Three bosons in a triple well, in one dimension

Three bosons (ħ = m = 1) move in the continuum on the whole line, in the potential v(x) = −5 exp(−(x + 3)²/0.5625) − 5.5 exp(−x²/0.5625) − 6 exp(−(x − 3)²/0.5625). They have the Rydberg-dressed repulsion w(r) = 2/[1 + (r/2)⁶]. E is the lowest level, and E′ the second level.

Bounds, including those on v and orbital energies, are rounded outwards (lower ones down, upper ones up). Gaps come from the printed numbers.

Cutting the line at ±7 with Neumann conditions can only lower E, and v ≥ −0.001 outside. With one, two or three particles out there, their repulsion dropped and the rest bounded as below, the energy is at least −7.407 − 0.001 = −7.408, −4.027 − 2 × 0.001 = −4.029 or −3 × 0.001 = −0.003. So a lower bound for |x| < 7 holds on the whole line, up to −7.408.

Inside the cuts, orbitals 1 to 6 have energies of at least −4.027, −3.625, −3.227, −0.983, −0.717, −0.413. Dropping w gives E ≥ −3 × 4.027 = −12.081.

A preliminary trial state gives E ≤ −10.36. Bazley's inequality w ≥ P[P(w + c)⁻¹P]⁻¹P − c holds for any projection P and shift c > 0. If P keeps the orbital products with energy under the cutoff −10.36 + 3c, all others stay at or above −10.36, and a finite matrix gives the bound. Projected singly, the pairs in the orbitals (1,1,1), even or odd under exchange, would trade means for harmonic means:
pair | number | ⟨w⟩ | 1/⟨1/(w + 0.5)⟩ − 0.5
(1,1) even | 3 | 1.985 | 1.978
First order is about −12.081 + 3 × 1.985 ≈ −6.126. The cutoff −8.86 keeps eleven states and gives −10.475. The best trial state's main configurations in the first eight orbitals have these uncertified weights.
orbitals | energy | in that matrix's lowest state | in the best trial state
(1,2,3) | −4.027 − 3.625 − 3.227 = −10.879 | 0.9945 | 0.9858
(2,3,4) | −3.625 − 3.227 − 0.983 = −7.835 | left out | 0.0023
(1,2,2) | −4.027 − 2 × 3.625 = −11.277 | 0.0020 | 0.0021
(1,2,5) | −4.027 − 3.625 − 0.717 = −8.369 | left out | 0.0019
(1,2,6) | −4.027 − 3.625 − 0.413 = −8.065 | left out | 0.0019
(1,1,3) | −2 × 4.027 − 3.227 = −11.281 | 0.0014 | 0.0016
(1,3,3) | −4.027 − 2 × 3.227 = −10.481 | 0.0013 | 0.0011
all others | – | 0.0008 | 0.0033

Rayleigh–Ritz with walls at ±7 gives upper bounds, and gaps are relative to w's effect, 1.72.
c | cutoff | Neumann states | lower | upper | gap | time
0.5 | −8.86 | 11 | −10.48 | −10.33 | 8.7% | 40 ms
1 | −7.36 | 30 | −10.383 | −10.354 | 1.7% | 50 ms
2 | −4.36 | 97 | −10.3672 | −10.3628 | 0.26% | 60 ms
3 | −1.36 | 249 | −10.36504 | −10.36422 | 0.048% | 60 ms
5 | 4.64 | 828 | −10.36456 | −10.36443 | 0.0076% | 0.31 s
So −10.36456 ≤ E ≤ −10.36443. Removing particles in turn leaves two particles in [−7.40643, −7.40641], costing 2.95800 to 2.95815, then one particle in [−4.02638, −4.02637], costing 3.38003 to 3.38006.

The same method encloses the other states.
state | bound without w (inside the cuts) | main orbitals and weight | lower | upper | minus E
second level | −11.679 | (1,1,3), 95% | −9.289987 | −9.289975 | [1.074443, 1.074585]
third level | −11.281 | (1,1,2), 94% | −9.213870 | −9.213818 | [1.150560, 1.150742]

Other repulsions give:
w | E | E′ − E
0.2/[1 + (r/2)⁶] | [−11.48620, −11.48619] | [0.06286, 0.06290]
0.5/[1 + (r/2)⁶] | [−11.05272, −11.05263] | [0.26802, 0.26815]
1/[1 + (r/2)⁶] | [−10.61492, −10.61464] | [0.17980, 0.18029]
3/[1 + (r/2)⁶] | [−10.1282, −10.1267] | [1.83333, 1.83503]